Temple and Schur bounds for Cu₂Cr₂ as a butterfly

Sites 1, 2 are Cu²⁺ (s = 1/2); sites 3, 4 are Cr³⁺ (s = 3/2). H = Σ J Sᵢ·Sⱼ over 5 bonds (model values, cm⁻¹):
J = 70 on 1–2
J = 12 on 1–4
J = 10 on 1–3, 2–3, 2–4
Bound E(S), the lowest energy of total spin S, and find the ground state's spin.

Bounds are rounded outwards (lower ones down, upper ones up), and the terms of Schur's sum are rounded up. Errors and differences come from the printed numbers.

With S(…) summing spins, H is H₀ = 70 S₁·S₂ + 10 S(1,2)·S(3,4) plus V = 2 S₁·S₄. If S(1,2) and S(3,4) have spins a and b, H₀ has Kambe's levels ε = 30 a(a+1) − 5 b(b+1) + 5 S(S+1) − 52.5. Also 2 S₁·S₄ ≥ −2×(1/2)×(3/2 + 1) = −2.5.

By Weyl, a sector's nth level is at least its nth ε − 2.5; ρ is this bound for n = 2. Its first Kambe state has ⟨H⟩ = η ≥ E, where each bond of V adds J × projection factors × the dot product of the groups it joins. V's squared elements w to other states follow from 6j symbols, and only nonzero ones are listed. Temple gives E ≥ η − Σw/(ρ − η) if η < ρ. The Schur complement gives E ≥ L if L < ρ and Σ w/(ε − 2.5 − L) ≤ η − L.

S = 1, 4 multiplets: (a, b) = (0, 1) at ε = −52.5, (1, 2) at −12.5, (1, 1) at 7.5, (1, 0) at 17.5.
  η = −52.5 + 0 = −52.5, and ρ = −15.
  To (1, 2) at −12.5: w = 2²×1/2 = 2
  To (1, 1) at 7.5: w = 2²×1/8 = 0.5
  To (1, 0) at 17.5: w = 2²×5/16 = 1.25
  Temple: E ≥ −52.5 − 3.75/37.5 ≥ −52.6000.
  Schur: L = −52.5804 works, as 2/37.5804 + 0.5/57.5804 + 1.25/67.5804 ≤ 0.0532193 + 0.0086836 + 0.0184965 = 0.0803994 ≤ 0.0804.

S = 0, 2 multiplets: (a, b) = (0, 0) at ε = −52.5, (1, 1) at −2.5.
  η = −52.5 + 0 = −52.5, and ρ = −5.
  To (1, 1) at −2.5: w = 2²×15/16 = 3.75
  Temple: E ≥ −52.5 − 3.75/47.5 ≥ −52.5790.
  Schur: L = −52.5789 works, as 3.75/47.5789 ≤ 0.07882 ≤ 0.0789.

S = 2, 4 multiplets: (a, b) = (0, 2) at ε = −52.5, (1, 3) at −22.5, (1, 2) at 7.5, (1, 1) at 27.5.
  η = −52.5 + 0 = −52.5, and ρ = −25.
  To (1, 3) at −22.5: w = 2²×21/80 = 1.05
  To (1, 2) at 7.5: w = 2²×3/8 = 1.5
  To (1, 1) at 27.5: w = 2²×3/10 = 1.2
  Temple: E ≥ −52.5 − 3.75/27.5 ≥ −52.6364.
  Schur: L = −52.5796 works, as 1.05/27.5796 + 1.5/57.5796 + 1.2/77.5796 ≤ 0.038072 + 0.026051 + 0.015468 = 0.079591 ≤ 0.0796.

S = 3, 3 multiplets: (a, b) = (0, 3) at ε = −52.5, (1, 3) at 7.5, (1, 2) at 37.5.
  η = −52.5 + 0 = −52.5, and ρ = 5.
  To (1, 3) at 7.5: w = 2²×3/4 = 3
  To (1, 2) at 37.5: w = 2²×3/16 = 0.75
  Temple: E ≥ −52.5 − 3.75/57.5 ≥ −52.5653.
  Schur: L = −52.5607 works, as 3/57.5607 + 0.75/87.5607 ≤ 0.05212 + 0.00857 = 0.06069 ≤ 0.0607.

Diagonalization certifies −52.57782 ≤ E(1) ≤ −52.57781. Errors from that upper end, relative to η − E ≈ −52.5 + 52.57781 = 0.07781, with Schur and Ritz keeping the lowest Kambe states exactly:
  Weyl: ≥ −55 (3113%)
  Temple: ≥ −52.6000 (29%)
  1 state: ≥ −52.5804 (3.3%), ≤ −52.5 (100%)
  2 states: ≥ −52.57816 (0.45%), ≤ −52.5518 (33%)
  3 states: ≥ −52.57850 (0.89%), ≤ −52.5594 (24%)
Schur's bound holds at every size, but need not rise with it.

For other spins Weyl gives E(4) ≥ 45 from (1, 3). That leaves S = 0, 1 and 2 open. With every sector diagonalized, E(1) ≤ −52.57781 and any other spin has E ≥ −52.57699, so 1 is lowest, by at least 0.00082 cm⁻¹.